Weighted clusters for the spin-1/2 XXZ model in a field on a modulated body-centred cubic lattice, J = (0.5, 1, 0.6, 0.3), Δ = 2, h = 2

Spins 1/2 sit on an infinite body-centred cubic lattice with a periodic pattern of couplings. Its 3D cell has four sites (A, B1, B2, C), and B1(−1,−1,0) is B1 shifted by (−1,−1,0) cells. Each cell's 16 bonds form four symmetry classes:
class 1, J₁ = 0.5: A–B1, A–B1(−1,−1,0), A–B2, A–B2(−1,1,0) (making sheets)
class 2, J₂ = 1: A–B1(−1,0,0), A–B1(0,−1,0), A–B2(−1,0,0), A–B2(0,1,0) (making sheets)
class 3, J₃ = 0.6: B1–C(0,0,−1), B1–C(−1,1,−1), B2–C, B2–C(−1,−1,0) (making sheets)
class 4, J₄ = 0.3: B1–C(−1,0,−1), B1–C(0,1,−1), B2–C(−1,0,0), B2–C(0,−1,0) (making sheets)
H = Σ J (SˣᵢSˣⱼ + SʸᵢSʸⱼ + Δ SᶻᵢSᶻⱼ) − h Σ Sᶻᵢ counts each bond once, with Δ = 2, h = 2 and ħ = 1. Bound the ground-state energy per site, e.

Bounds are rounded outwards (lower ones down, upper ones up), and the levels in the term-by-term sum down. Gaps and percentages come from the printed numbers.

Let t₁, t₂, t₃, t₄ be the means of ⟨SˣSˣ + SʸSʸ⟩ over each class, z₁, z₂, z₃, z₄ those of ⟨SᶻSᶻ⟩ over each class and m(A), m(B), m(C) those of ⟨Sᶻ⟩ over each letter's sites. Then e = 0.5 t₁ + t₂ + 0.6 t₃ + 0.3 t₄ + z₁ + 2z₂ + 1.2 z₃ + 0.6 z₄ − 0.5 m(A) − m(B) − 0.5 m(C). Let each bond take the field (1/3)|J| from an A site, (5/12)|J| from a B site and (5/9)|J| from a C site. One bond splits by its total Sᶻ, with levels −0.25 ± √(0.25² + (1/48)²), 0.0625, 0.4375 in class 1; −0.5 ± √(0.5² + (1/24)²), 0.125, 0.875 in class 2; −0.3 ± √(0.3² + (1/24)²), 1/120, 71/120 in class 3; −0.15 ± √(0.15² + (1/48)²), 1/240, 71/240 in class 4. Term by term, e ≥ −0.5009 − 1.0018 − 0.6029 − 0.3015 = −2.4071.

Any state bounds e from above. These repeat a unit along the given cell vectors, perhaps with commuting or disjoint gates on top, so that interval arithmetic can evaluate them on the infinite lattice.
optimized unit | repeated by | e ≤
four unentangled spins | (1,0,0) (0,1,0) (0,0,1) | −1.2 + 10⁻⁶
four spins with 16 commuting gates exp(−iθSᶻSᶻ), one a bond, in local axes | (1,0,0) (0,1,0) (0,0,1) | −1.2489
one 16-site cluster | (2,0,0) (1,1,1) (0,2,0) | −1.2276
one 16-site cluster joined by four 4-site gates | (2,0,0) (1,0,−1) (1,−2,0) | −1.2427

For Anderson's cluster bound, spread one cell's total couplings, 2 for t₁, 4 for t₂, 2.4 for t₃, 1.2 for t₄, 4 for z₁, 8 for z₂, 4.8 for z₃, 2.4 for z₄, −2 for m(A), −4 for m(B) and −2 for m(C), over the matching terms in a cluster, to make an operator W. Averaged over its symmetry copies, ⟨W⟩ = 4e in the ground state, so e ≥ λ/4 for its lowest eigenvalue λ. The weights can be tuned, and other terms added with weights that cancel over equivalent places, since neither changes that average. These are six of 50 clusters tried with tuned weights, each the best trade-off of bound and simplicity in its size range, except V, picked as a weaker contrast:
I, a square with two of its 22 neighbours: A, B2, C(−1,0,0), B2(−1,1,0), B2(−1,0,0), B2(0,1,0)
II, a square with four of its 22 neighbours: A, B2, C(−1,0,0), B2(−1,1,0), B2(−1,0,0), B2(0,1,0), B1(−1,0,0), B1(0,−1,0)
III, a class-1 bond with eight of its 14 neighbours: A, B1, B2(0,1,0), C(−1,0,−1), A(1,0,0), A(0,1,0), B1(−1,0,0), B1(0,−1,0), C(0,0,−1), C(−1,1,−1)
IV, a class-1 bond with ten of its 14 neighbours: A, B1, C(−1,0,−1), B1(−1,−1,0), B2(0,1,0), A(1,0,0), A(0,1,0), B1(−1,0,0), B1(0,−1,0), B2(−1,0,0), C(0,0,−1), C(−1,1,−1)
V, a square with eight of its 22 neighbours: A, B2, C(−1,0,0), B2(−1,1,0), B2(−1,0,0), B2(0,1,0), B1(−1,0,0), B1(0,−1,0), A(1,0,0), A(−1,0,0), A(0,1,0), A(0,−1,0)
VI, a class-1 bond with twelve of its 14 neighbours: A, B1, C(−1,0,−1), B1(−1,−1,0), B2(0,1,0), A(1,0,0), A(0,1,0), B1(−1,0,0), B1(0,−1,0), B2(−1,0,0), B2, B2(−1,1,0), C(0,0,−1), C(−1,1,−1)

The table has certified lower bounds on e, with the number of free weights in brackets. The gap is from a row's best bound to the best trial state's energy, relative to that energy's magnitude, 1.2489.
cluster | sites | bonds by class | equal weights | tuned weights | added pair terms | added three-site terms | gap | seconds
I | 6 | 2+2+2+2 | −1.4448 | −1.4125 (1) | none free | none free | 13% | 0.6
II | 8 | 2+4+2+2 | −1.3922 | −1.3582 (4) | −1.3579 (6) | −1.3579 (13) | 8.7% | 1
III | 10 | 5+5+4+3 | −1.3406 | −1.3047 (16) | −1.3041 (20) | −1.3018 (70) | 4.2% | 3
IV | 12 | 6+6+4+4 | −1.3553 | −1.2825 (24) | −1.2815 (42) | −1.2748 (179)* | 2.1% | 48
V | 12 | 10+8+2+2 | −1.3650 | −1.3160 (11) | −1.3143 (17) | −1.3136 (72) | 5.2% | 8
VI | 14 | 8+8+4+4 | −1.3263 | −1.2754 (29) | −1.2734 (67) | not run | 2.0% | 48
A * marks a search that stopped early. On VI, tuned weights close 66% of the gap from −1.3263 and added pair terms 2.6%. The 10 sites of III beat the 12 of V by 0.0118.

Number the sites of II from 1 to 8. Each row's terms share its weight evenly.
for | terms | equal weight | mean in a ground state of that W | tuned weight
t₁ | 1–2, 1–4 | 2 | −0.129 | 2
t₂ | 1–5, 1–6 | 2 | −0.125 | 2.52
t₂ | 1–7, 1–8 | 2 | −0.122 | 1.48
t₃ | 3–5, 3–6 | 2.4 | −0.245 | 2.4
t₄ | 2–3, 3–4 | 1.2 | −0.114 | 1.2
z₁ | 1–2, 1–4 | 4 | −0.203 | 4
z₂ | 1–5, 1–6 | 4 | −0.185 | 5.48
z₂ | 1–7, 1–8 | 4 | −0.205 | 2.52
z₃ | 3–5, 3–6 | 4.8 | −0.197 | 4.8
z₄ | 2–3, 3–4 | 2.4 | −0.165 | 2.4
m(A) | 1 | −2 | −0.394 | −2
m(B) | 2, 4 | −4/3 | 0.466 | −0.73
m(B) | 5, 6 | −4/3 | 0.407 | −4.16
m(B) | 7, 8 | −4/3 | 0.483 | 0.89
m(C) | 3 | −2 | −0.319 | −2
Equal weights let m(B) be 0.407 on site 5 but 0.483 on the equivalent site 7. Tuning gives these two terms the weights −2.1 and 0.45, and both means become 0.456 in a mixture of the tuned W's lowest states. For total Sᶻ = 0, 1, 2, 3, 4, W's lowest levels are −5.4323, −5.4325, −5.4326, −3.6657, 0.8000, and no other sector goes below the least of them. With these rounded weights, interval Cholesky factorization proves W ≥ −5.4327, so e ≥ −1.3582.

The best lower bound is the table's entry for VI with added pair terms, whose certificate isn't printed. So −1.2734 ≤ e ≤ −1.2489, which is 0.0489 to 0.0734 below the unentangled state's −1.2. Diagonalizing 16 sites with periods (2,0,0) (0,2,0) (0,0,1) gives an uncertified −1.2533.
uncertified mean | optimum of cluster VI | best trial state | difference × coefficient in e
t₁ | −0.0436 | −0.0241 | 0.0098
t₂ | −0.0718 | −0.0539 | 0.0179
t₃ | −0.0764 | −0.0402 | 0.0217
t₄ | −0.0552 | −0.0185 | 0.0110
z₁ | −0.2244 | −0.2379 | −0.0135
z₂ | −0.2279 | −0.2402 | −0.0246
z₃ | −0.2332 | −0.2421 | −0.0107
z₄ | −0.2304 | −0.2408 | −0.0062
m(A) | 0.0446 | −0.4856 | 0.2651
m(B) | −0.0229 | 0.4888 | −0.5117
m(C) | 0.0394 | −0.4919 | 0.2657
The last column adds up to 0.0245, which is cluster VI's gap.

Retuning cluster IV, without added terms, at other values of h gives these bounds, beside some of its uncertified means:
h | e ≥ | m(A) | m(B) | m(C)
0.5 | −1.2726 | 0.26 | −0.25 | 0.26
1 | −1.2746 | 0.20 | −0.19 | 0.20
1.5 | −1.2779 | 0.15 | −0.13 | 0.15
2.5 | −1.2889 | 0.11 | −0.08 | 0.12
3 | −1.2989 | 0.10 | −0.05 | 0.11
4 | −1.4269 | −0.16 | 0.33 | 0.41
Used as a trial state at another h, the original ground state has energy e + (−0.25 m(A) − 0.5 m(B) − 0.25 m(C))(h − 2), which can't be below that row's bound. Since e ≤ −1.2489, h = 3 gives 0.25 m(A) + 0.5 m(B) + 0.25 m(C) ≤ (−1.2989 + 1.2489)/(−1) ≤ 0.050 and h = 0.5 gives 0.25 m(A) + 0.5 m(B) + 0.25 m(C) ≥ (−1.2726 + 1.2489)/1.5 ≥ −0.016.